Extending a lower bound as orbitals are added: 7 electrons in 7 orbitals of O=CH···H···AlH₂ with H1 1.15 Å from C and 2.25 Å from Al

The reacting complex O=CH···H···AlH₂, with H1 1.15 Å from C and 2.25 Å from Al, in a straight line. Bond lengths in Å: C–O 1.19; C–H4 1.10. We keep 7 electrons in 7 delocalized ROHF/cc-pVDZ orbitals of the doublet, named by their main parts, and freeze the other 24. Filled in the mean field: 1 = σ(C–H4) + σ(H1–C), 2 = σ(C–H4) − σ(H1–C), 3 = π(C–O). Half filled: 4 = sp(Al). Empty: 5 = π*(C–O), 6 = σ*(H1–C) − σ*(C–H4), 7 = σ*(H1–C) + σ*(C–H4).

Let a_p and b_p remove an up and a down electron from orbital p, and E_pq = a_p†a_q + b_p†b_q. Then H = Σ h_pq E_pq + ½ Σ (pq|rs) (E_pq E_rs − δ_qr E_ps) is defined by these rounded integrals, with h_pq = h_qp and (pq|rs) = (qp|rs) = (rs|pq). Any others are set to zero. That can drop small repulsion integrals, apart from their mean field, which we add to h. With that and the rounding, this H is only a model of the active space. Energies are in millihartree.
h11 = −3274, h22 = −2962, h33 = −2688, h44 = −1587, h55 = −2576, h66 = −2194, h77 = −2224, h12 = 30, h14 = 169, h16 = 300, h17 = −18, h24 = −186, h26 = 129, h27 = −244, h35 = −259, h46 = −243, h47 = −275, h67 = 11
(11|11) = 596, (11|22) = 529, (11|33) = 356, (11|44) = 241, (11|55) = 453, (11|66) = 536, (11|77) = 506, (22|22) = 519, (22|33) = 349, (22|44) = 245, (22|55) = 417, (22|66) = 492, (22|77) = 503, (33|33) = 583, (33|44) = 181, (33|55) = 532, (33|66) = 328, (33|77) = 397, (44|44) = 357, (44|55) = 201, (44|66) = 236, (44|77) = 251, (55|55) = 563, (55|66) = 412, (55|77) = 458, (66|66) = 525, (66|77) = 478, (77|77) = 541
(12|12) = 149, (13|13) = 16, (14|14) = 16, (15|15) = 49, (16|16) = 104, (17|17) = 46, (23|23) = 6, (24|24) = 21, (25|25) = 14, (26|26) = 79, (27|27) = 105, (35|35) = 158, (36|36) = 9, (37|37) = 8, (46|46) = 17, (47|47) = 19, (56|56) = 29, (57|57) = 14, (67|67) = 102
(11|12) = 12, (11|14) = −48, (11|16) = −81, (11|24) = 55, (11|26) = −16, (11|27) = 32, (11|35) = 103, (11|46) = 60, (11|47) = 51, (11|67) = −8, (22|14) = −33, (22|16) = −26, (22|17) = 6, (22|24) = 50, (22|26) = −21, (22|27) = 22, (22|35) = 80, (22|46) = 48, (22|47) = 48, (33|14) = −28, (33|16) = −57, (33|24) = 37, (33|26) = −18, (33|27) = 78, (33|35) = −94, (33|46) = 30, (33|47) = 51, (33|67) = −19, (44|12) = −49, (44|14) = 7, (44|17) = 17, (44|24) = −28, (44|26) = −33, (44|27) = −13, (44|35) = 23, (44|46) = −18, (44|47) = −8, (44|67) = 50, (55|12) = 6, (55|14) = −42, (55|16) = −95, (55|17) = −7, (55|24) = 48, (55|26) = −23, (55|27) = 93, (55|46) = 44, (55|47) = 60, (55|67) = −18, (66|12) = 33, (66|14) = −32, (66|16) = −46, (66|17) = −6, (66|24) = 45, (66|27) = 6, (66|35) = 89, (66|46) = 56, (66|47) = 39, (66|67) = −26, (77|12) = −28, (77|14) = −38, (77|16) = −46, (77|17) = 11, (77|24) = 49, (77|26) = −43, (77|27) = 54, (77|35) = 67, (77|46) = 46, (77|47) = 61, (77|67) = 16
(12|14) = 19, (12|17) = −21, (12|24) = 6, (12|26) = 67, (12|27) = 16, (12|46) = 7, (12|47) = −13, (12|67) = −110, (13|15) = 28, (13|36) = −10, (13|45) = −6, (13|56) = −19, (14|16) = 25, (14|17) = 6, (14|24) = −14, (14|26) = 7, (14|27) = −18, (14|35) = −13, (14|46) = −9, (14|47) = −11, (14|67) = −10, (15|36) = −18, (15|45) = −10, (15|56) = −34, (16|24) = −14, (16|26) = 18, (16|27) = −76, (16|35) = −37, (16|46) = −13, (16|47) = −19, (17|24) = −11, (17|26) = −48, (17|27) = −16, (17|46) = −7, (17|67) = 31, (23|25) = 9, (23|57) = 7, (24|26) = 9, (24|27) = 21, (24|35) = 13, (24|46) = 12, (24|47) = 12, (24|67) = −13, (25|37) = 7, (25|57) = 11, (26|35) = −6, (26|46) = 6, (26|47) = −10, (26|67) = −65, (27|35) = 21, (27|47) = 23, (27|67) = −26, (35|46) = 14, (35|47) = 8, (36|56) = 16, (37|57) = 7, (45|56) = 7, (46|47) = 13, (46|67) = −8, (47|67) = 6

We have numbered the empty orbitals roughly in order of falling occupation, from a preliminary diagonalization of the whole active space. We begin with orbitals 1 to 5, dropping every term of H that has another, and then bring back the others one at a time. H, E₀, the operators and the sums over orbitals always refer to the orbitals kept so far.

E₀ is the lowest energy of this finite-basis H for 7 electrons with total spin 1/2. ⟨H⟩ is linear in the moments γ_pq = ⟨E_pq⟩ and Γ(pq|rs) = ⟨E_pq E_rs⟩ − δ_qr γ_ps, the spin-free one- and two-electron reduced density matrices (RDMs). As H is real, we can take the state to be real, with γ_pq = γ_qp and Γ(pq|rs) = Γ(rs|pq) = Γ(qp|sr). Minimizing ⟨H⟩ over all values of the moments that meet a chosen set of necessary conditions is a semidefinite program, and gives a lower bound (the variational 2-RDM method, or bootstrap).

Our operators are the excitations E_pq, the triplet excitations M_pq = √6 b_p†a_q, the singlet pairs S_pq = b_q a_p + b_p a_q, the triplet pairs T_pq = √6 a_q a_p, the hole pairs S† and T†, and c_p = √2 a_p and c†. The square roots only clear fractions. Averaging a state over all directions of its spin leaves γ and Γ unchanged, so we always do so, for trial states too. Then γ and Γ determine the averages of our operators' products. Normal ordering gives
⟨E_pq†E_rs⟩ = δ_pr γ_qs + Γ(qp|rs)
⟨M_pq†M_rs⟩ = 3δ_pr γ_qs − Γ(qp|rs) − 2Γ(qs|rp)
⟨S_pq†S_rs⟩ = Γ(pr|qs) + Γ(ps|qr)
⟨T_pq†T_rs⟩ = Γ(pr|qs) − Γ(ps|qr)

The N-representability conditions that we impose are:
- Sum rules, two for the number of electrons and one for the total spin: Σ γ_pp = 7, Σ_r Γ(pq|rr) = 6γ_pq and Σ Γ(pq|qp) = −12.
- Box bounds: 0 ≤ γ_pp ≤ 2, 0 ≤ Γ(pp|qq) ≤ 4, and any other γ is within ±1 and Γ within ±2.
- ⟨A†A⟩ ≥ 0 for each single operator A above.
- The square O†O has ⟨O†O⟩ ≥ 0 for every real combination O of the operators in a chosen basis, so that their moment matrix ⟨A†B⟩ is positive semidefinite. It has a block for each type of operator, and the constant 1 counts as type E. Complete blocks give the P (S, T), Q (S†, T†) and G (E, M) conditions.

This H is small enough to diagonalize, so we do that first. To make a trial state, we take the main kets of the exact lowest state, and optimize and round their amplitudes. This trial state, which we don't normalize, gives an upper bound. In its kets, pq creates the singlet pair a_p†b_q† + a_q†b_p†, pp creates a_p†b_p†, and a lone p creates a_p†.
ψ = 500|11 22 33 4⟩ − 95|11 22 55 4⟩ + 16|11 22 35 4⟩ − 14|22 33 55 4⟩ + 6|11 35 44 2⟩ − 5|22 33 55 1⟩ − 5|22 35 44 1⟩ − 4|11 33 55 4⟩ + 3|11 33 44 2⟩
Its energy is U ≈ −11878.353, and its correlation energy, counted from its first ket, is 32. The orbitals hold 2.00, 2.00, 1.93, 1.00 and 0.07 electrons. By the gap we mean U minus the lower bound, and by a gain or loss a rise or fall of the lower bound. We also solve with complete blocks beforehand, and use that bound and E₀ to judge our progress and decide when to stop.

We start with these operators in the basis:
Complete blocks: S, S†, T, T†
The bound is then −11882.97.

At each step we look for single operators or small groups that would rule out the current minimizer, and shortlist them, mainly by cheap estimates that use ψ. We try each candidate by solving again, and keep the one that raises the bound most per operator. Those that we show or work through are picked afterwards: the winner, and a sample that favours large gains and violations. Choices are made before rounding, and ties or very near ties are broken arbitrarily. Gains, losses and computed bounds follow from the rounded gaps, so a very small gain or loss shows as zero. Moments, matrix entries, weights and other diagnostics are each rounded from unrounded values, so they can disagree in the last digits, or show as zero when small. Numbers are computed in floating point unless they are called proved. Proved bounds are rounded outwards, and the windows between them come from the printed numbers, as do percentages. By the minimizer we mean the optimal moments, taken near their analytic centre if they aren't unique.

In tables, O combines the new operators, and perhaps some already in the basis, so that its square has a negative average at the minimizer.

Steps 1 to 4, showing only what we keep:
step | gap | add | O | ⟨O†O⟩ | in ψ | gain
1 | 4.62 | E24, E35, E53 | E24 + 0.8 E35 + 0.2 E53 | −0.059 | 0.0053 | 1.71
2 | 2.909 | E14 | E14 − 0.9 E35 − 0.2 E53 | −0.037 | 0.0056 | 0.743
3 | 2.166 | M14, M55 | M55 + 0.9 M14 | −0.15 | 0.010 | 0.479
4 | 1.687 | M53 | M55 − 0.04 M53 | −0.010 | 0.0017 | 0.237

The dual solution is a certificate: it writes ⟨H⟩ as the bound plus nonnegative terms, such as weighted squares. A term's slack is its value in ψ, so the slacks add up to the gap and show where the bound, or ψ, falls short. In a tight certificate, an operator's square can therefore have a large weight only if the operator nearly annihilates ψ. A certificate's split into squares isn't unique, so squares that we quote in different places can come from different splits. If a square averages to −v at the minimizer, forcing it up to zero should raise the bound by about kv²/2, where k is its stiffness. A new operator often gains more than that, since it allows other squares too. One extra solve gives the stiffness of every square: 1/k = gᵀ(∇²Φ)⁻¹g, where g is the gradient of that average with respect to the independent moments, and Φ = −μ Σ log det is the interior-point solver's barrier, summed over the blocks and scalar inequalities, at the central path's point with μ = gap/200.

Step 5. The gap is 1.450. We try 24 candidates, and show 13.
Terms with most slack, taking at most one from each block: the square of E24 − 0.86 E14 + 0.72 E35 + 0.19 E53 with weight 51 has 0.26; the square of S35† − 0.28 S33† + 0.16 S11† + 0.11 S14† + … with weight 192 has 0.22.
(a) The minimizer has Γ(23|54) = −0.010 (−0.002 in ψ; coefficient 0 in ⟨H⟩) and Γ(25|34) = 0.030 (0.012 in ψ; coefficient 0 in ⟨H⟩). For A = M35, B = M24 and C = M53,
⟨A†A⟩ = 3γ55 − 2Γ(33|55) − Γ(35|53) = 0.212
⟨A†B⟩ = −2Γ(23|54) − Γ(24|53) = 0.0101, ⟨B†B⟩ = 3γ44 − 2Γ(22|44) − Γ(24|42) = 0.004
⟨A†C⟩ = −3Γ(35|35) = 1.098, ⟨B†C⟩ = −Γ(24|35) − 2Γ(25|34) = 0.001, ⟨C†C⟩ = 3γ33 − 2Γ(33|55) − Γ(35|53) = 5.77
So O = A − 0.9B − 0.2C has ⟨O†O⟩ = −0.011, against 0.0015 in ψ.
Adding M24 and M35 would give the enlarged matrix the lowest eigenvalue −0.0066, whose eigenvector's square has stiffness 670, which suggests a gain of 0.015. They gain 0.030, and separately they gain 0.000 and 0.012.
(b) The minimizer has Γ(13|54) = 0.008 (0.002 in ψ; coefficient −12 in ⟨H⟩, counting every term with this moment) and Γ(15|34) = −0.026 (−0.010 in ψ; coefficient 0 in ⟨H⟩). For A = M35, B = M14 and C = M53,
⟨A†A⟩ = 3γ55 − 2Γ(33|55) − Γ(35|53) = 0.2121
⟨A†B⟩ = −2Γ(13|54) − Γ(14|53) = −0.0080, ⟨B†B⟩ = 3γ44 − 2Γ(11|44) − Γ(14|41) = 0.0075
⟨A†C⟩ = −3Γ(35|35) = 1.098, ⟨B†C⟩ = −Γ(14|35) − 2Γ(15|34) = −0.002, ⟨C†C⟩ = 3γ33 − 2Γ(33|55) − Γ(35|53) = 5.77
So O = A + 0.8B − 0.2C has ⟨O†O⟩ = −0.0037, against 0.0024 in ψ.
Adding M35 would give eigenvalue −0.0028 and stiffness 1600, so we expect 0.006. It gains 0.012. The new minimizer satisfies this square mainly by moving Γ(15|34) from −0.0257 to −0.0191.
(c) The minimizer has Γ(11|12) = 0.0016 (0.0002 in ψ; coefficient 24 in ⟨H⟩). For A = M11 and B = M21,
⟨A†A⟩ = 3γ11 − 3Γ(11|11) = 0
⟨A†B⟩ = −3Γ(11|12) = −0.0048, ⟨B†B⟩ = 3γ11 − 2Γ(11|22) − Γ(12|21) = 0.007
So O = A + 0.5B has ⟨O†O⟩ = −0.0031, against 0.00050 in ψ.
Adding M11 and M21 would give eigenvalue −0.0030 and stiffness 55000, so we expect 0.25. They gain 0.263, and separately they gain 0.077 and 0.004.
Gains from other candidates: E11 → 0.044; E11, E41 and E42 → 0.357; E22 → 0.043; E22, E41 and E42 → 0.355; E41 → 0.067; E42 → 0.075; M11 → 0.077; M12 → 0.004; M15, M25 and M51 → 0.211; M21 → 0.004.
We keep M11 and M21. Since M21 puts an electron into the nearly full σ(C–H4) − σ(H1–C), it nearly annihilates ψ, and its square averages to only 0.0013 there. The new certificate has M21 in the square of M11 + 0.45 M21 − 0.21 M14 − 0.21 M55 + …, with weight 82.

Step 6. The gap is 1.187. We try 22 candidates, and show 7.
add | lowest eigenvector of the enlarged matrix | eigenvalue −v | eigenvector's square in ψ | k | kv²/2 | gain
E22, E41, E42 | 0.9 E35 + 0.3 E24 + 0.2 E53 − 0.1 E14 + … | −0.0051 | 0.0025 | 17000 | 0.22 | 0.378
E33 | 0.8 E35 + 0.5 E24 − 0.4 E14 − 0.025 E33 + … | −0.0013 | 0.0013 | 53000 | 0.045 | 0.075
E33, E41, E42 | 0.9 E35 + 0.3 E24 + 0.2 E53 − 0.1 E14 + … | −0.0056 | 0.0022 | 16000 | 0.25 | 0.465
E42 | 0.6 E35 + 0.6 E24 − 0.5 E14 + 0.03 E42 + … | −0.00083 | 0.0029 | 150000 | 0.052 | 0.060
M24, M35 | 0.8 M35 − 0.6 M24 + 0.2 M14 − 0.1 M53 + … | −0.0073 | 0.00064 | 500 | 0.013 | 0.059
M35 | 0.8 M35 + 0.5 M14 − 0.2 M11 − 0.2 M53 + … | −0.0042 | 0.00066 | 1100 | 0.010 | 0.027
M44 | M55 + 0.1 M21 − 0.09 M11 + 0.02 M44 + … | −0.0012 | 0.0027 | 17000 | 0.012 | 0.025
We keep E33, E41 and E42. The new certificate has E33 in the square of E35 + 0.2 E53 + 0.17 E24 − 0.03 E33 + …, with weight 183.

With 12 operators added, the gap is 0.722. We stop here, and accept this gap against the 0.204 that complete blocks would leave. We try removing each operator in turn, and drop 20 that add little. We keep these, with a gap of 0.732:
Complete blocks: S†, T†
Block E: E14, E24, E33, E35, E41, E42, E53
Block M: M11, M14, M21, M55
Block S: S11, S14, S22, S33, S35, S55

The sum-of-squares certificate for the conditions that we chose, rounded to rational numbers and verified in exact arithmetic, proves E₀ ≥ −11879.086.

With the trial state, we have proved −11879.086 ≤ E₀ ≤ −11878.353, a window of 0.733, or 2.3% of ψ's correlation energy. Our earlier diagonalization gave E₀ ≈ −11878.406, so the lower bound is off by 0.680 and the upper by 0.053.

Now bring back orbital 6, σ*(H1–C) − σ*(C–H4). That can lower E₀, so the last lower bound need not hold.

As before, we first diagonalize H, solve with complete blocks, and make a trial state:
ψ = 200|11 22 33 4⟩ − 38|11 22 55 4⟩ − 10|22 33 66 4⟩ − 9|11 33 66 4⟩ + 7|11 22 35 4⟩ − 6|22 33 55 4⟩ − 4|13 22 56 4⟩ + 3|22 33 44 6⟩ − 2|11 22 35 6⟩ + 2|11 33 44 2⟩ + 2|11 33 46 2⟩ + 2|11 35 44 2⟩ + 2|11 55 66 4⟩ + 2|12 33 66 4⟩ − 2|16 33 44 2⟩ − 2|22 33 55 1⟩ − 2|22 35 44 1⟩ + 2|22 55 66 4⟩ + |16 22 35 4⟩ − |16 22 55 4⟩ − |22 33 46 1⟩
Its energy is U ≈ −11891.212, and its correlation energy, counted from its first ket, is 45. The orbitals hold 1.99, 2.00, 1.93, 1.00, 0.08 and 0.01 electrons, each rounded separately.

With the basis that we have, the bound is −16507.

No operator in the basis acts on the new orbital yet. So for as long as box bounds account for over 30% of the gap, we try whole classes of operators that do, and keep the class that gains most per operator if it closes at least a fifth of the gap. The gap is 4616.
Terms with most slack: 134(2 + Γ(12|62)) has 268; 134(2 + Γ(12|26)) has 267.
The off-diagonal moments that lower the minimizer's energy most, relative to ψ, are Γ(16|55) = 2 (0.01 in ψ; coefficient −190 in ⟨H⟩), Γ(11|16) = 2 (0.01 in ψ; coefficient −162 in ⟨H⟩), Γ(12|62) = −2 (0.00 in ψ; coefficient 134 in ⟨H⟩) and Γ(12|26) = −2 (−0.01 in ψ; coefficient 134 in ⟨H⟩).
add | gain
E16, E26, E36, E46, E56 | 1369
E16, E26, E36, E46, E56, E61, E62, E63, E64, E65, E66 | 2241
E61, E62, E63, E64, E65 | 1028
M16, M26, M36, M46, M56 | 1001
M16, M26, M36, M46, M56, M61, M62, M63, M64, M65, M66 | 2332
M61, M62, M63, M64, M65 | 953
S16, S26, S36, S46, S56, S66 | 1890
S16†, S26†, S36†, S46†, S56†, S66† | 3239
T16, T26, T36, T46, T56 | 179
T16†, T26†, T36†, T46†, T56† | 439
We keep S16†, S26†, S36†, S46†, S56† and S66†.

The gap is 1377.
Slack in each block or other part of the certificate, leaving out any that rounds to zero: box bounds 1160, single operators 4, E 19, M 1, S 4, S† 146, T† 43.
Off the diagonal, the energy is lowered most by γ46 = 1 (0.00 in ψ; coefficient −486 in ⟨H⟩), Γ(16|55) = 2 (0.01 in ψ; coefficient −190 in ⟨H⟩) and γ26 = −1 (−0.01 in ψ; coefficient 258 in ⟨H⟩).
add | gain
E16, E26, E36, E46, E56 | 826
E16, E26, E36, E46, E56, E61, E62, E63, E64, E65, E66 | 1019
E61, E62, E63, E64, E65 | 726
M16, M26, M36, M46, M56 | 209
M16, M26, M36, M46, M56, M61, M62, M63, M64, M65, M66 | 561
M61, M62, M63, M64, M65 | 153
S16, S26, S36, S46, S56, S66 | 120
T16, T26, T36, T46, T56 | 60
T16†, T26†, T36†, T46†, T56† | 1088
We keep T16†, T26†, T36†, T46† and T56†.

Steps 1 and 2, showing only what we keep:
step | gap | add | O | ⟨O†O⟩ | in ψ | gain
1 | 289.0 | E44, E46 | E46 − 0.8 E44 | −2.1 | 0.65 | 100.7
2 | 188.3 | E16 | E16 − 0.8 E46 − 0.3 E53 | −0.62 | 0.14 | 31.0

Step 3. The gap is 157.3. We try 30 candidates, and show 8.
Terms with most slack: the square of S11† + 0.72 S66† + 0.7 S22† + 0.52 S46† + … with weight 27 has 63.
(a) The minimizer has Γ(56|56) = −1.45 (0.00 in ψ; coefficient 29 in ⟨H⟩), Γ(55|55) = 0.12 and Γ(66|66) = 0. For O = S55 + S66,
⟨O†O⟩ = 2Γ(55|55) + 2Γ(66|66) + 4Γ(56|56) = 0.24 + 0.00 − 5.80 = −5.56, against 0.17 in ψ.
Adding S66 would give eigenvalue −2.8 and stiffness 5.2, so we expect 20. It gains 22.7.
(b) The minimizer has Γ(16|55) = 0.21 (0.01 in ψ; coefficient −190 in ⟨H⟩), Γ(15|56) = 0.08 (0.00 in ψ; coefficient −68 in ⟨H⟩), γ55 = 0.19, γ66 = 0.03, Γ(11|66) = 0.02 and Γ(16|61) = 0.02. For O = M16 + 0.8 M55,
⟨O†O⟩ = [3γ66 − 2Γ(11|66) − Γ(16|61)] + 0.64[3γ55 − 3Γ(55|55)] − 1.6[2Γ(15|56) + Γ(16|55)] = 0.03 + 0.13 − 0.59 = −0.43, against 0.021 in ψ.
Adding M16 would give eigenvalue −0.28 and stiffness 29, so we expect 1.1. It gains 3.2.
(c) The minimizer has Γ(45|56) = −1.98 (0.00 in ψ; coefficient 14 in ⟨H⟩), Γ(46|55) = 0.70 (0.00 in ψ; coefficient 88 in ⟨H⟩), Γ(44|55) = 0.20, Γ(45|54) = −0.19, Γ(55|66) = 0.05 and Γ(56|65) = −0.03. For O = T56 + 0.9 T45,
⟨O†O⟩ = [Γ(55|66) − Γ(56|65)] + 0.81[Γ(44|55) − Γ(45|54)] + 1.8[Γ(45|56) − Γ(46|55)] = 0.08 + 0.32 − 4.82 = −4.42, against 0.10 in ψ.
Adding T45 and T56 would give eigenvalue −2.5 and stiffness 8.9, so we expect 28. They gain 17.7.
Gains from other candidates: E45 and E65 → 18.2; E55 → 20.7; E66 → 20.7; M46 → 15.8; M56 and M65 → 12.0.
We keep S66. To see why S66 and S22 go together, note that S66|11 33 66 4⟩ = S22|11 22 33 4⟩. These kets have amplitudes −9 and 200 in ψ, so they cancel in S66 + 0.045 S22. Its square averages to 0.011 in ψ, against 0.019 for S66 alone. The new certificate has S66 in the square of S66 − 0.12 S14 + 0.11 S35 + 0.1 S22 + 0.07 S55 + …, with weight 70, and its cross terms with S66 supply 20 of the coefficient 29 of Γ(56|56) in ⟨H⟩.

Step 4. The gap is 134.6. We try 29 candidates, and show 11.
(a) The minimizer has Γ(44|46) = 0.15 (0.00 in ψ; coefficient −36 in ⟨H⟩) and Γ(11|46) = −0.10 (0.00 in ψ; coefficient 120 in ⟨H⟩). For A = E46, B = E44 and C = E11,
⟨A†A⟩ = γ66 + Γ(46|64) = 0.07
⟨A†B⟩ = γ46 + Γ(44|46) = 0.106, ⟨B†B⟩ = γ44 + Γ(44|44) = 0.98
⟨A†C⟩ = Γ(11|46) = −0.10, ⟨B†C⟩ = Γ(11|44) = 1.88, ⟨C†C⟩ = γ11 + Γ(11|11) = 3.90
So O = A − 0.9B + 0.5C has ⟨O†O⟩ = −0.14, against 0.018 in ψ.
Adding E11 would give eigenvalue −0.14 and stiffness 690, so we expect 6.8. It gains 15.7.
(b) The minimizer has Γ(46|66) = −1.02 (0.00 in ψ; coefficient 112 in ⟨H⟩), Γ(44|66) = 0.04, Γ(46|64) = 0.04 and Γ(66|66) = 0.04. For O = S46 + S66,
⟨O†O⟩ = [Γ(44|66) + Γ(46|64)] + 2Γ(66|66) + 4Γ(46|66) = 0.08 + 0.08 − 4.08 = −3.92, against 0.03 in ψ.
Adding S46 would give eigenvalue −2.0 and stiffness 48, so we expect 96. It gains 33.7.
(c) The minimizer has γ66 = 0.04. For O = E46 + E66,
⟨O†O⟩ = [γ66 + Γ(46|64)] + [γ66 + Γ(66|66)] + 2Γ(46|66) = 0.08 + 0.08 − 2.04 = −1.88, against 0.03 in ψ.
Adding E66 would give eigenvalue −1.0 and stiffness 110, so we expect 55. It gains 27.6.
Gains from other candidates: E26 → 5.6; E45 and E65 → 18.3; E54 and E56 → 17.6; E55 → 23.0; M46 → 15.2; M64 → 11.6; S44 → 11.6; T45 and T56 → 22.1.
We keep S46. Since S46 takes an electron from the nearly empty orbital 6, it nearly annihilates ψ, and its square averages to only 0.0066 there. The new certificate has S46 in the square of S66 + 0.39 S55 + 0.17 S46 + 0.13 S11 + …, with weight 51, and its cross terms with S46 supply 35 of the coefficient 112 of Γ(46|66) in ⟨H⟩.

Step 5. The gap is 100.9. We try 29 candidates, and show 7.
Terms with most slack: the square of S15† − 0.48 S56† − 0.42 S36† + 0.42 S13† + … with weight 73 has 32; the square of T14† − 0.58 T24† + 0.37 T26† − 0.36 T12† + … with weight 48 has 9.
Off the diagonal, the energy is lowered most by Γ(16|55) = 0.22 (0.01 in ψ; coefficient −190 in ⟨H⟩), Γ(46|55) = −0.26 (0.00 in ψ; coefficient 88 in ⟨H⟩), γ46 = 0.04 (0.00 in ψ; coefficient −486 in ⟨H⟩) and Γ(35|35) = −0.48 (−0.36 in ψ; coefficient 158 in ⟨H⟩).
add | eigenvector | −v | in ψ | k | kv²/2 | gain
1 | 0.5 E44 − 0.4 E46 + 0.4 E16 − 0.6 + … | −0.11 | 0.018 | 2400 | 15 | 18.3
E22 | 0.5 E44 − 0.5 E22 − 0.5 E46 + 0.4 E16 + … | −0.17 | 0.020 | 860 | 12 | 17.8
E64 | 0.7 E46 + 0.4 E35 − 0.4 E44 + 0.2 E64 + … | −0.036 | 0.067 | 900 | 0.6 | 1.9
M46 | 0.7 M46 − 0.7 M55 + 0.04 M14 + … | −2.1 | 0.02 | 17 | 37 | 9.7
M64 | 0.9 M55 − 0.5 M64 − 0.05 M14 + … | −1.0 | 0.70 | 21 | 11 | 7.0
S24 | 0.9 S66 + 0.2 S24 + 0.2 S35 − 0.1 S46 + … | −0.039 | 0.064 | 160 | 0.1 | 0.5
S45, S56 | 0.7 S56 + 0.7 S45 | −1.2 | 0.02 | 97 | 70 | 11.4
We keep the constant.

Steps 6 to 13, showing only what we keep:
step | gap | add | O | ⟨O†O⟩ | in ψ | gain
6 | 82.6 | M46 | M46 − M55 | −5.2 | 0.03 | 13.3
7 | 69.3 | E26 | E26 + 0.9 E46 | −0.36 | 0.009 | 9.9
8 | 59.4 | S16 | S16 − 0.9 S55 | −0.59 | 0.12 | 8.5
9 | 50.9 | M16 | M16 + M55 | −1.1 | 0.03 | 8.2
10 | 42.7 | M35, M66 | M66 − 0.8 M35 | −1.1 | 0.14 | 11.6
11 | 31.1 | E55 | E26 − 0.6 E55 | −0.090 | 0.058 | 4.0
12 | 27.12 | E64 | E35 + 0.8 E46 + 0.4 E64 + 0.3 E53 | −0.20 | 0.18 | 3.99
13 | 23.13 | E61 | E16 − 0.6 E35 − 0.2 E53 − 0.1 E42 + 0.1 E61 | −0.023 | 0.017 | 4.41

With 26 operators added, the gap is 18.72. We stop here to keep the program small. We try removing each operator in turn, and drop M21 and T34†, which add little. The gap is then 19.00.

The sum-of-squares certificate for the conditions that we chose, rounded to rational numbers and verified in exact arithmetic, proves E₀ ≥ −11910.21.

With the trial state, we have proved −11910.21 ≤ E₀ ≤ −11891.21, a window of 19.00, or 42% of ψ's correlation energy. Our earlier diagonalization gave E₀ ≈ −11892.01, so the lower bound is off by 18.20 and the upper by 0.80.

Now bring back orbital 7, σ*(H1–C) + σ*(C–H4).

As before, we first diagonalize H, solve with complete blocks, and make a trial state:
ψ = 100|11 22 33 4⟩ − 19|11 22 55 4⟩ − 6|11 33 77 4⟩ − 5|11 33 66 4⟩ − 5|22 33 66 4⟩ + 3|11 22 35 4⟩ − 3|12 33 67 4⟩ − 3|22 33 55 4⟩ + 2|11 33 44 7⟩ + 2|11 33 77 2⟩ − 2|13 22 56 4⟩ + 2|22 33 44 6⟩ − 2|22 33 77 4⟩ − |11 22 35 6⟩ + |11 23 57 4⟩ + |11 33 46 2⟩ + |11 33 47 2⟩ + |11 35 44 2⟩ + |11 55 66 4⟩ + |11 55 77 4⟩ + |12 33 44 7⟩ + |12 33 66 4⟩ − |12 33 77 4⟩ + |12 55 67 4⟩ + |16 27 33 4⟩ − |16 33 44 2⟩ − |22 33 47 1⟩ − |22 33 67 1⟩ − |22 35 44 1⟩ + |22 55 66 4⟩
Its energy is U ≈ −11910.169, and its correlation energy, counted from its first ket, is 64. The orbitals hold 1.98, 1.98, 1.93, 1.00, 0.08, 0.02 and 0.02 electrons, each rounded separately.

With the basis that we have, the bound is −19948.

The gap is 8038.
Slack by part: box bounds 7941, single operators 12, E 12, M 2, S 4, S† 45, T† 22.
Terms with most slack: 220(2 − Γ(12|67)) has 438; 220(2 − Γ(12|76)) has 436.
Off the diagonal, the energy is lowered most by Γ(12|67) = 2 (0.01 in ψ; coefficient −220 in ⟨H⟩), Γ(12|76) = 2 (0.02 in ψ; coefficient −220 in ⟨H⟩), Γ(27|55) = −2 (0.00 in ψ; coefficient 186 in ⟨H⟩) and Γ(27|33) = −2 (−0.02 in ψ; coefficient 156 in ⟨H⟩).
add | gain
E17, E27, E37, E47, E57, E67 | 4251
E17, E27, E37, E47, E57, E67, E71, E72, E73, E74, E75, E76, E77 | 6112
E71, E72, E73, E74, E75, E76 | 3775
M17, M27, M37, M47, M57, M67 | 2344
M17, M27, M37, M47, M57, M67, M71, M72, M73, M74, M75, M76, M77 | 4166
M71, M72, M73, M74, M75, M76 | 1437
S17, S27, S37, S47, S57, S67, S77 | 3119
S17†, S27†, S37†, S47†, S57†, S67†, S77† | 5337
T17, T27, T37, T47, T57, T67 | 247
T17†, T27†, T37†, T47†, T57†, T67† | 413
We keep S17†, S27†, S37†, S47†, S57†, S67† and S77†.

The gap is 2701.
Slack by part: box bounds 2135, single operators 13, E 27, M 3, S 11, S† 490, T† 22.
Terms with most slack: 139(2 − Γ(27|44)) has 280; 124(2 − Γ(12|67)) has 247; the square of S66† + 0.95 S77† + 0.78 S22† − 0.63 S27† + … with weight 31 has 211.
Off the diagonal, the energy is lowered most by Γ(12|67) = 2 (0.01 in ψ; coefficient −220 in ⟨H⟩), Γ(12|76) = 2 (0.02 in ψ; coefficient −220 in ⟨H⟩) and γ47 = 0.68 (0.00 in ψ; coefficient −550 in ⟨H⟩).
add | gain
E17, E27, E37, E47, E57, E67 | 2211
E17, E27, E37, E47, E57, E67, E71, E72, E73, E74, E75, E76, E77 | 2542
E71, E72, E73, E74, E75, E76 | 1709
M17, M27, M37, M47, M57, M67 | 690
M17, M27, M37, M47, M57, M67, M71, M72, M73, M74, M75, M76, M77 | 1175
M71, M72, M73, M74, M75, M76 | 391
S17, S27, S37, S47, S57, S67, S77 | 414
T17, T27, T37, T47, T57, T67 | 80
T17†, T27†, T37†, T47†, T57†, T67† | 1587
We keep E17, E27, E37, E47, E57 and E67.

Steps 1 to 8, showing only what we keep:
step | gap | add | O | ⟨O†O⟩ | in ψ | gain
1 | 490 | E76 | E26 − E76 | −3.8 | 0.03 | 233
2 | 256.9 | E66 | E66 − 0.8 E67 − 0.7 E76 | −1.8 | 0.06 | 57.2
3 | 199.7 | E21 | E21 − 0.7 E67 − 0.7 E76 | −1.7 | 0.02 | 73.4
4 | 126.3 | E72 | E27 + 0.8 E47 + 0.5 E72 | −0.30 | 0.38 | 29.3
5 | 97.0 | S77 | S55 + S77 | −5.9 | 0.16 | 11.3
6 | 85.7 | E74 | E26 − E47 − 0.6 E74 | −0.23 | 0.37 | 12.0
7 | 73.7 | E77 | E27 + E77 + 0.2 E72 | −0.24 | 0.068 | 7.7
8 | 66.0 | E62 | E17 − 0.7 E26 + 0.7 E77 − 0.4 E66 − 0.2 E62 | −0.065 | 0.056 | 5.5

Step 9. The gap is 60.5. We try 31 candidates, and show 7.
Off the diagonal, the energy is lowered most by γ47 = 0.05 (0.00 in ψ; coefficient −550 in ⟨H⟩), γ46 = 0.04 (0.00 in ψ; coefficient −486 in ⟨H⟩) and Γ(17|26) = 0.20 (0.04 in ψ; coefficient −96 in ⟨H⟩).
add | eigenvector | −v | in ψ | k | kv²/2 | gain
E25 | 0.7 E57 + 0.7 E25 − 0.03 E37 | −0.17 | 0.009 | 85 | 1.2 | 1.7
M22 | 0.7 M22 + 0.6 M11 + 0.2 M16 + 0.2 M55 + … | −0.12 | 0.013 | 200 | 1.4 | 4.3
M27 | 0.7 M27 − 0.7 M55 + 0.05 M66 + 0.05 M11 + … | −0.61 | 0.022 | 18 | 3.3 | 4.6
M67 | 0.7 M67 − 0.6 M55 + 0.4 M35 − 0.05 M66 + … | −1.0 | 0.04 | 0.21 | 0.1 | 0.1
S27 | 0.7 S55 + 0.7 S27 + 0.1 S33 − 0.04 S16 + … | −0.35 | 0.006 | 42 | 2.6 | 2.4
T17, T26 | 0.8 T17 − 0.7 T26 | −0.078 | 0.0064 | 730 | 2.2 | 5.9
T17† | 0.6 T17† − 0.6 T26† + 0.5 T12† − 0.2 T24† + … | −0.072 | 0.0083 | 190 | 0.5 | 2.1
We keep M27.

Step 10. The gap is 55.9. We try 30 candidates, and show 10.
Terms with most slack: the square of S12† + 0.21 S26† − 0.21 S67† − 0.11 S17† + … with weight 177 has 8; the square of E27 − 0.97 E16 − 0.83 E44 + 1.05 + … with weight 69 has 7; the square of S66 + 0.71 S77 + 0.47 S55 − 0.26 S16 + … with weight 50 has 2.6.
(a) The minimizer has Γ(25|75) = −0.16 (0.00 in ψ; coefficient 22 in ⟨H⟩), γ55 = 0.13, γ77 = 0.03, Γ(25|52) = −0.13 and Γ(57|75) = −0.03. For O = E25 + E57,
⟨O†O⟩ = [γ55 + Γ(25|52)] + [γ77 + Γ(57|75)] + 2Γ(25|75) = 0.00 + 0.00 − 0.32 = −0.32, against 0.017 in ψ.
Adding E25 would give eigenvalue −0.16 and stiffness 68, so we expect 0.9. It gains 1.2.
(b) The minimizer has Γ(12|21) = −1.871 (−1.96 in ψ; coefficient 149 in ⟨H⟩), γ11 = 1.96, γ22 = 1.955, Γ(11|11) = 1.95, Γ(11|22) = 3.87 and Γ(22|22) = 1.955. For O = M22 + 0.9 M11,
⟨O†O⟩ = [3γ22 − 3Γ(22|22)] + 0.81[3γ11 − 3Γ(11|11)] − 1.8[Γ(11|22) + 2Γ(12|21)] = 0.00 + 0.02 − 0.23 = −0.21, against 0.012 in ψ.
Adding M22 would give eigenvalue −0.13 and stiffness 210, so we expect 1.8. It gains 5.3.
Gains from other candidates: E36 → 0.0; E52 → 0.6; M61 → 1.2; M67 → 0.2; M76 → 0.3; S27 → 1.9; T17 and T26 → 5.2; T17† → 2.4.
We keep M22, which flips the spin in σ(C–H4) − σ(H1–C).

Step 11. The gap is 50.6. We try 30 candidates, and show 10.
Slack by part: single operators 7, E 15, M 3, S 2, S† 22, T† 2.
(a) The minimizer has γ24 = −0.09 (0.00 in ψ; coefficient −372 in ⟨H⟩) and Γ(12|76) = 0.041 (0.017 in ψ; coefficient −220 in ⟨H⟩). For A = E67, B = E12 and C = E14,
⟨A†A⟩ = γ77 + Γ(67|76) = 0.032
⟨A†B⟩ = Γ(12|76) = 0.041, ⟨B†B⟩ = γ22 + Γ(12|21) = 0.041
⟨A†C⟩ = Γ(14|76) = 0.011, ⟨B†C⟩ = γ24 + Γ(12|41) = −0.015, ⟨C†C⟩ = γ44 + Γ(14|41) = 0.03
So O = A − 0.9B − 0.6C has ⟨O†O⟩ = −0.027, against 0.0081 in ψ.
Adding E12 would give eigenvalue −0.031 and stiffness 1800, so we expect 0.9. It gains 3.6.
(b) The minimizer has Γ(56|75) = −0.52 (0.00 in ψ; coefficient 0 in ⟨H⟩), γ55 = 0.14, γ77 = 0.03, Γ(55|55) = 0.09, Γ(55|67) = −0.02, Γ(66|77) = 0.03 and Γ(67|76) = 0.01. For O = M67 − 0.9 M55,
⟨O†O⟩ = [3γ77 − 2Γ(66|77) − Γ(67|76)] + 0.81[3γ55 − 3Γ(55|55)] + 1.8[Γ(55|67) + 2Γ(56|75)] = 0.02 + 0.12 − 1.91 = −1.77, against 0.04 in ψ.
Adding M67 would give eigenvalue −1.0 and stiffness 0.12, so we expect 0.1. It gains 0.2. The new minimizer satisfies this square mainly by moving Γ(56|75) from −0.52 to 0.01.
(c) The minimizer has Γ(13|31) = −1.83 (−1.91 in ψ; coefficient 16 in ⟨H⟩) and Γ(23|32) = −1.81 (−1.91 in ψ; coefficient 6 in ⟨H⟩). For A = M33, B = M11 and C = M22,
⟨A†A⟩ = 3γ33 − 3Γ(33|33) = 0.04
⟨A†B⟩ = −Γ(11|33) − 2Γ(13|31) = −0.10, ⟨B†B⟩ = 3γ11 − 3Γ(11|11) = 0.05
⟨A†C⟩ = −Γ(22|33) − 2Γ(23|32) = −0.08, ⟨B†C⟩ = −Γ(11|22) − 2Γ(12|21) = −0.06, ⟨C†C⟩ = 3γ22 − 3Γ(22|22) = 0.07
So O = A + 0.9B + 0.7C has ⟨O†O⟩ = −0.25, against 0.013 in ψ.
Adding M33 would give eigenvalue −0.13 and stiffness 160, so we expect 1.4. It gains 2.9.
Gains from other candidates: M25 and M57 → 1.7; M76 → 0.1; S27 → 2.9; S47 → 0.0; T17 and T26 → 4.3; T17† → 0.6; T27† → 0.6.
We keep E12, which moves an electron from σ(C–H4) − σ(H1–C) to σ(C–H4) + σ(H1–C). The new certificate has E12 in the square of E12 − 0.93 E67 + 0.63 E26 + 0.58 + …, with weight 88, and its cross terms with E12 supply −163 of the coefficient −220 of Γ(12|76) in ⟨H⟩.

Step 12. The gap is 47.0. We try 31 candidates, and show 7.
add | eigenvector | −v | in ψ | k | kv²/2 | gain
E56 | 0.7 E56 + 0.7 E57 − 0.1 E37 | −0.75 | 0.017 | 0.47 | 0.1 | 0.1
M25, M57 | 0.7 M57 − 0.7 M25 | −0.57 | 0.024 | 29 | 4.7 | 2.4
M33 | 0.7 M33 + 0.5 M11 + 0.4 M22 + 0.2 M46 + … | −0.11 | 0.007 | 180 | 1.1 | 2.9
M67 | 0.7 M67 − 0.7 M55 + 0.05 M35 − 0.04 M16 + … | −1.4 | 0.02 | 0.12 | 0.1 | 0.1
M76 | 0.7 M76 − 0.7 M55 + 0.1 M35 − 0.04 M16 + … | −1.4 | 0.02 | 0.12 | 0.1 | 0.1
S27 | 0.7 S55 + 0.7 S27 + 0.1 S33 − 0.03 S35 + … | −0.38 | 0.007 | 77 | 5.6 | 3.2
T16, T27 | 0.7 T16 − 0.7 T27 | −0.040 | 0.0055 | 1500 | 1.2 | 3.1
We keep S27.

Steps 13 and 14, showing only what we keep:
step | gap | add | O | ⟨O†O⟩ | in ψ | gain
13 | 43.8 | M33 | M33 + 0.9 M11 + 0.8 M22 | −0.24 | 0.013 | 2.8
14 | 41.0 | M77 | M77 + 0.9 M66 | −0.066 | 0.012 | 3.0

With 27 operators added, the gap is 38.0. We stop here to keep the program small. We try removing each operator in turn, and drop 15 that add little. We keep these, with a gap of 40.2:
Block E: all but E11, E13, E15, E22, E23, E25, E31, E32, E34, E36, E37, E43, E45, E51, E52, E54, E56, E57, E63, E65, E71, E73 and E75
Block M: M11, M14, M16, M22, M27, M33, M35, M46, M55, M66, M77
Block S: S11, S14, S16, S22, S27, S33, S35, S46, S55, S66, S77
Block S†: all but S17†, S34†, S36†, S37† and S45†
Block T†: T14†, T15†, T16†, T24†, T25†, T35†

The sum-of-squares certificate for the conditions that we chose, rounded to rational numbers and verified in exact arithmetic, proves E₀ ≥ −11950.4. These are some of its main squares:
weight | operator | slack
249 | S12† − 0.16 S67† + 0.14 S26† − 0.03 S47† + … | 4.3
188 | E27 − 0.42 E16 + 0.27 E55 − 0.28 + … | 2.6
128 | E35 − 0.4 E33 − 0.28 E55 + 0.93 + … | 1.2
62 | S33† + 0.21 S55† − 0.1 S16† + … | 0.2
43 | S55 + 0.21 S33 − 0.12 S14 + 0.08 S46 + … | 0.9
Note that S12†|12 33 67 4⟩ = −2 S67†|11 22 33 4⟩ and S12†|16 27 33 4⟩ = S67†|11 22 33 4⟩. In ψ, |12 33 67 4⟩, |16 27 33 4⟩ and |11 22 33 4⟩ have amplitudes −3, 1 and 100, so they cancel in S12† − 0.07 S67†. Its square averages to 0.0014 in ψ, against 0.011 for S12† alone.

With the trial state, we have proved −11950.4 ≤ E₀ ≤ −11910.1, a window of 40.3, or 63% of ψ's correlation energy. Our earlier diagonalization gave E₀ ≈ −11912.8, so the lower bound is off by 37.6 and the upper by 2.7.

Here is a summary, with the gaps that complete blocks would leave, alone and with the T1 and T2 conditions (⟨O†O + OO†⟩ ≥ 0 for every cubic O):
orbitals | operators kept | gap | with P, Q and G | with T1 and T2 too
5 | 42 | 0.732 | 0.204 | 0.055
6 | 66 | 19.00 | 6.07 | 1.358
7 | 78 | 40.2 | 12.47 | 3.76